Spectral gap of wires joined as a triangular prism

The wires are AB, AC, BC, BE, CF, DE, DF, EF of length 1; AD of length 2. The Hamiltonian is −d²/dx², with ψ continuous and outgoing slopes that add up to zero at each vertex, so λ₁ = 0. Bound the gap λ₂. How far does it rise when two vertices are merged?

Bounds are rounded outwards (lower ones down, upper ones up). Percentages and ratios come from the printed bounds.

No single cut disconnects the graph, so rearrangement compares it with a ring of the same length 10: λ₂ ≥ π²/25 ≥ 0.394.

From above, take ψ linear on each wire, with A = 7, B = 5, C = 5, D = −7, E = −5, F = −5.

wire | ℓ | ∫ψ′² | ∫ψ | ∫ψ²
AB | 1 | 4 | 6 | 109/3
AC | 1 | 4 | 6 | 109/3
AD | 2 | 98 | 0 | 98/3
BC | 1 | 0 | 5 | 25
BE | 1 | 100 | 0 | 25/3
CF | 1 | 100 | 0 | 25/3
DE | 1 | 4 | −6 | 109/3
DF | 1 | 4 | −6 | 109/3
EF | 1 | 0 | −5 | 25
all | 10 | 314 | 0 | 734/3

Its mean is zero, so λ₂ ≤ 314/(734/3) = 471/367 ≤ 1.284.

On all such functions, ∫ψ′² − 1.26∫ψ² has the diagonal (0.82, 1.74, 1.74, 0.82, 1.74, 1.74) and the off-diagonals −1.21 for ℓ = 1 and −0.92 for ℓ = 2. Of its pivots 0.820, −0.045, 197, 1.00, 1.28, 0.218, one is negative, so these functions' gap exceeds 1.26. The rest of a general ψ vanishes at the vertices, adds its energy without a cross term, and costs at least π²/4. By Cauchy–Schwarz, 1/λ₂ ≤ 1/1.26 + 4/π², so λ₂ ≥ 0.8340. Dividing the wires into equal elements, the same two arguments give:

length | nodes | lower | upper | width/upper | time
1 | 7 | 1.13 | 1.29 | 12% | 2 ms
1/2 | 17 | 1.159 | 1.195 | 3.0% | 2 ms
1/4 | 37 | 1.1646 | 1.1734 | 0.75% | 3 ms
1/8 | 77 | 1.1658 | 1.1680 | 0.19% | 5 ms

On a wire of length ℓ, a solution of energy k² is fixed by its end values, which allows an exact count. The number of levels below k² is Σ⌊kℓ/π⌋ plus the number of negative Gaussian pivots of the vertex matrix with diagonal Σ cot kℓ and off-diagonals −1/sin kℓ.

Here every kℓ is below π, so only the pivots count.

k | pivots, A to F | count
1.0799 | 0.401, −1.60, 10.2, 0.686, 1.13, 0.00033 | 1
1.08 | 0.400, −1.61, 10.1, 0.685, 1.13, −0.0021 | 2

The count alone gives 1.16618 ≤ λ₂ ≤ 1.16640, and its lower bound is 3.0 times the first one.

Merging is one constraint, so the new gap lies between λ₂ and λ₃. The same count gives λ₃ ≤ 1.516, and is repeated for eight of the 15 pairs, starting where the trial ψ differs most.

merged | trial ψ at its vertices | new λ₂ ≥ | new λ₂ ≤ | change of midpoint
A with D | 7, −7 | 1.5152 | 1.5153 | +30%
A with F | 7, −5 | 1.3894 | 1.3895 | +19%
C with D | 5, −7 | 1.3894 | 1.3895 | +19%
B with F | 5, −5 | 1.5152 | 1.5153 | +30%
C with F | 5, −5 | 1.5152 | 1.5153 | +30%
A with C | 7, 5 | 1.1781 | 1.1782 | +1.0%
D with F | −7, −5 | 1.1781 | 1.1782 | +1.0%
E with F | −5, −5 | 1.1662 | 1.1663 | unresolved

Among these, the largest rise is 30%, for A with D, B with F or C with F.